A self-gravitating Bose mixture of 10 + 8 particles with masses 1 and 3

In the 3D continuum (ħ = 1), 10 bosons A of mass 1 and 8 bosons B of mass 3 attract through −g/r, with g = 1 for AA, 9 for BB and 3 for AB. Bound the lowest energy E at zero total momentum.

Final and intermediate bounds are rounded outwards (lower ones down, upper ones up). Gaps come from the printed bounds.

1. Sharing the kinetic energy. Give like pairs k = (pᵢ − pⱼ)/2, and unlike ones, with i in A, k = xpᵢ − ypⱼ, where x + y = 1. Each k is conjugate to its pair's separation, so if the kinetic energy is Σ ak², H is a sum of hydrogen atoms, each at least −g²/(4a). Let S and S′ be each species' sum of p², and ±Q its total momentum. Then Σ k² is (10S − Q²)/4 over AA, (8S′ − Q²)/4 over BB, and 8x²S + 10y²S′ + 2xyQ² over AB. Matching the kinetic energy fixes the three a. The best x below comes from a scan.
x = 3/4: (1/17)(10S − Q²)/4 + (1/17)(8S′ − Q²)/4 + (4/51)(9S/2 + 5S′/8 + 3Q²/8) = S/2 + S′/6,
so E ≥ −(45·1²/(1/17) + 28·9²/(1/17) + 80·3²/(4/51))/4 = −48501/4 ≥ −12130.
x = 5/6: (7/375)(10S − Q²)/4 + 0.072(8S′ − Q²)/4 + 0.0816(50S/9 + 5S′/18 + 5Q²/18) = S/2 + S′/6,
so E ≥ −(45·1²/(7/375) + 28·9²/0.072 + 80·3²/0.0816)/4 ≥ −10690.

2. Local energy. For ψ > 0, E is at least the least Hψ/ψ (Barta). Take a product of e^(−cr) over pairs, with c = μg and μ the reduced mass. Every 1/r cancels, each pair leaves −c²/(2μ), and each angle leaves −w cos θ, with w the product of the corner's two c over its mass. Maximize each triangle's three angles together. With unit vectors eᵢ along the opposite sides, taken round the triangle, Σ wᵢ cos θᵢ = w₁w₂w₃(Σ 1/wᵢ² − |Σ eᵢ/wᵢ|²)/2. Drop the square, unless one 1/w outweighs the other two: then the maximum is on a line, the two larger w less the smallest. Here c = 1/2 for AA, 27/2 for BB and 9/4 for AB, and the pairs leave −45·(1/4) − 28·(243/4) − 80·(27/8) = −7929/4.
120 triangles AAA: w = 1/4, 1/4, 1/4 give at most 3·(1/4)/2 = 0.375
360 triangles AAB: w = 9/8, 9/8, 27/16 give at most ((27/16)·(9/8)/(9/8) + (27/16)·(9/8)/(9/8) + (9/8)·(9/8)/(27/16))/2 ≤ 2.063
280 triangles ABB: w = 81/16, 81/8, 81/8 give at most 81/8 + 81/8 − 81/16 ≤ 15.19
56 triangles BBB: w = 243/4, 243/4, 243/4 give at most 3·(243/4)/2 ≤ 91.13
So E ≥ −7929/4 − 120·0.375 − 360·2.063 − 280·15.19 − 56·91.13 ≥ −12130.

3. Product states. Any state bounds E from above, by −V²/(4T) after the best dilation, where V is its attraction and T its kinetic energy less the centre of mass's. N particles of mass m add N(1/m − 1/34)⟨p²⟩/2 to T. Clouds from e^(−ar) and e^(−br) have ⟨1/r₁₂⟩ = ab(a² + 3ab + b²)/(a + b)³, which is 5a/8 at a = b. For e^(−ar²/2) and e^(−br²/2) it's 2√(ab/(π(a + b))). T is 165/34 of an A's ⟨p²⟩ plus 62/51 of a B's.
With A in e^(−4r) and B in e^(−13r), T = (165/34)·16 + (62/51)·169 = 14438/51 and V = 45·5·4/8 + 252·5·13/8 + 240·4·13·(4² + 3·4·13 + 13²)/17³ ≥ 3026.2. So E ≤ −3026.2²/(4·(14438/51)) ≤ −8080.
With A in e^(−r²/2) and B in e^(−5r²), T = 1.5·(165/34 + (62/51)·10) = 1735/68 and V = (2/√π)(45·√(1/2) + 252·√5 + 240·√(10/11)) ≥ 929.94. So E ≤ −929.94²/(4·(1735/68)) ≤ −8470.

Result: −10690 ≤ E ≤ −8470. Relative to the trial state's total binding, 8470, the gaps are 43.2% (shared kinetic energy at x = 3/4), 26.2% (shared kinetic energy at x = 5/6) and 43.2% (local energy). Alone, each species' energy is at least −N²(N − 1)mg²/16 (Hall–Post), or −225/4 − 6804 in all, so mixing gains at least 1609.

Second case. 10 bosons A of mass 1 and 8 bosons B of mass 3 attract through −g/r, with g = 1 for AA, 1 for BB and 1 for AB.

1. Sharing the kinetic energy.
x = 3/4: (1/17)(10S − Q²)/4 + (1/17)(8S′ − Q²)/4 + (4/51)(9S/2 + 5S′/8 + 3Q²/8) = S/2 + S′/6,
so E ≥ −(45·1²/(1/17) + 28·1²/(1/17) + 80·1²/(4/51))/4 = −2261/4 ≥ −565.3.
x = 0.7: (443/5547)(10S − Q²)/4 + (271/5547)(8S′ − Q²)/4 + (425/5547)(3.92S + 0.9S′ + 0.42Q²) = S/2 + S′/6,
so E ≥ −(45·1²/(443/5547) + 28·1²/(271/5547) + 80·1²/(425/5547))/4 ≥ −545.2.

2. Local energy. Here c = 1/2 for AA, 3/2 for BB and 3/4 for AB, and the pairs leave −45·(1/4) − 28·(3/4) − 80·(3/8) = −249/4.
120 triangles AAA: w = 1/4, 1/4, 1/4 give at most 3·(1/4)/2 = 0.375
360 triangles AAB: w = 3/8, 3/8, 3/16 give at most 3/8 + 3/8 − 3/16 = 0.5625
280 triangles ABB: w = 9/16, 3/8, 3/8 give at most ((9/16)·(3/8)/(3/8) + (9/16)·(3/8)/(3/8) + (3/8)·(3/8)/(9/16))/2 = 0.6875
56 triangles BBB: w = 3/4, 3/4, 3/4 give at most 3·(3/4)/2 = 1.125
So E ≥ −249/4 − 120·0.375 − 360·0.5625 − 280·0.6875 − 56·1.125 = −2261/4 ≥ −565.3.

3. Product states. T is 165/34 of an A's ⟨p²⟩ plus 62/51 of a B's.
With A in e^(−3r) and B in e^(−5r), T = (165/34)·9 + (62/51)·25 = 7555/102 and V = 45·5·3/8 + 28·5·5/8 + 80·3·5·(3² + 3·3·5 + 5²)/8³ ≥ 357.03. So E ≤ −357.03²/(4·(7555/102)) ≤ −430.2.
With A in e^(−r²) and B in e^(−5r²/2), T = 1.5·((165/34)·2 + (62/51)·5) = 805/34 and V = (2/√π)(45·√1 + 28·√(5/2) + 80·√(10/7)) ≥ 208.62. So E ≤ −208.62²/(4·(805/34)) ≤ −459.5.

Result: −545.2 ≤ E ≤ −459.5. Relative to the trial state's total binding, 459.5, the gaps are 23.0% (shared kinetic energy at x = 3/4), 18.7% (shared kinetic energy at x = 0.7) and 23.0% (local energy). Alone, each species' energy is at least −N²(N − 1)mg²/16 (Hall–Post), or −225/4 − 84 in all, so mixing gains at least 319.2.

Third case. 10 bosons A of mass 1 and 8 bosons B of mass 3 attract through −g/r, with g = 2 for AA, 1 for BB and 1 for AB.

1. Sharing the kinetic energy.
x = 3/4: (1/17)(10S − Q²)/4 + (1/17)(8S′ − Q²)/4 + (4/51)(9S/2 + 5S′/8 + 3Q²/8) = S/2 + S′/6,
so E ≥ −(45·2²/(1/17) + 28·1²/(1/17) + 80·1²/(4/51))/4 = −1139.
x = 0.64: (3647/35643)(10S − Q²)/4 + (1249/35643)(8S′ − Q²)/4 + (10625/142572)(3.2768S + 1.296S′ + 0.4608Q²) = S/2 + S′/6,
so E ≥ −(45·2²/(3647/35643) + 28·1²/(1249/35643) + 80·1²/(10625/142572))/4 ≥ −908.

2. Local energy. Here c = 1 for AA, 3/2 for BB and 3/4 for AB, and the pairs leave −45 − 28·(3/4) − 80·(3/8) = −96.
120 triangles AAA: w = 1, 1, 1 give at most 3·1/2 = 1.5
360 triangles AAB: w = 3/4, 3/4, 3/16 give at most 3/4 + 3/4 − 3/16 ≤ 1.313
280 triangles ABB: w = 9/16, 3/8, 3/8 give at most ((9/16)·(3/8)/(3/8) + (9/16)·(3/8)/(3/8) + (3/8)·(3/8)/(9/16))/2 = 0.6875
56 triangles BBB: w = 3/4, 3/4, 3/4 give at most 3·(3/4)/2 = 1.125
So E ≥ −96 − 120·1.5 − 360·1.313 − 280·0.6875 − 56·1.125 ≥ −1005.

3. Product states. T is 165/34 of an A's ⟨p²⟩ plus 62/51 of a B's.
With A in e^(−5r) and B in e^(−7r), T = (165/34)·25 + (62/51)·49 = 18451/102 and V = 90·5·5/8 + 28·5·7/8 + 80·5·7·(5² + 3·5·7 + 7²)/12³ ≥ 693.79. So E ≤ −693.79²/(4·(18451/102)) ≤ −665.
With A in e^(−3r²) and B in e^(−11r²/2), T = 1.5·((165/34)·6 + (62/51)·11) = 2167/34 and V = (2/√π)(90·√3 + 28·√(11/2) + 80·√(66/17)) ≥ 427.85. So E ≤ −427.85²/(4·(2167/34)) ≤ −718.

Result: −908 ≤ E ≤ −718. Relative to the trial state's total binding, 718, the gaps are 58.6% (shared kinetic energy at x = 3/4), 26.5% (shared kinetic energy at x = 0.64) and 40.0% (local energy). Alone, each species' energy is at least −N²(N − 1)mg²/16 (Hall–Post), or −225 − 84 in all, so mixing gains at least 409.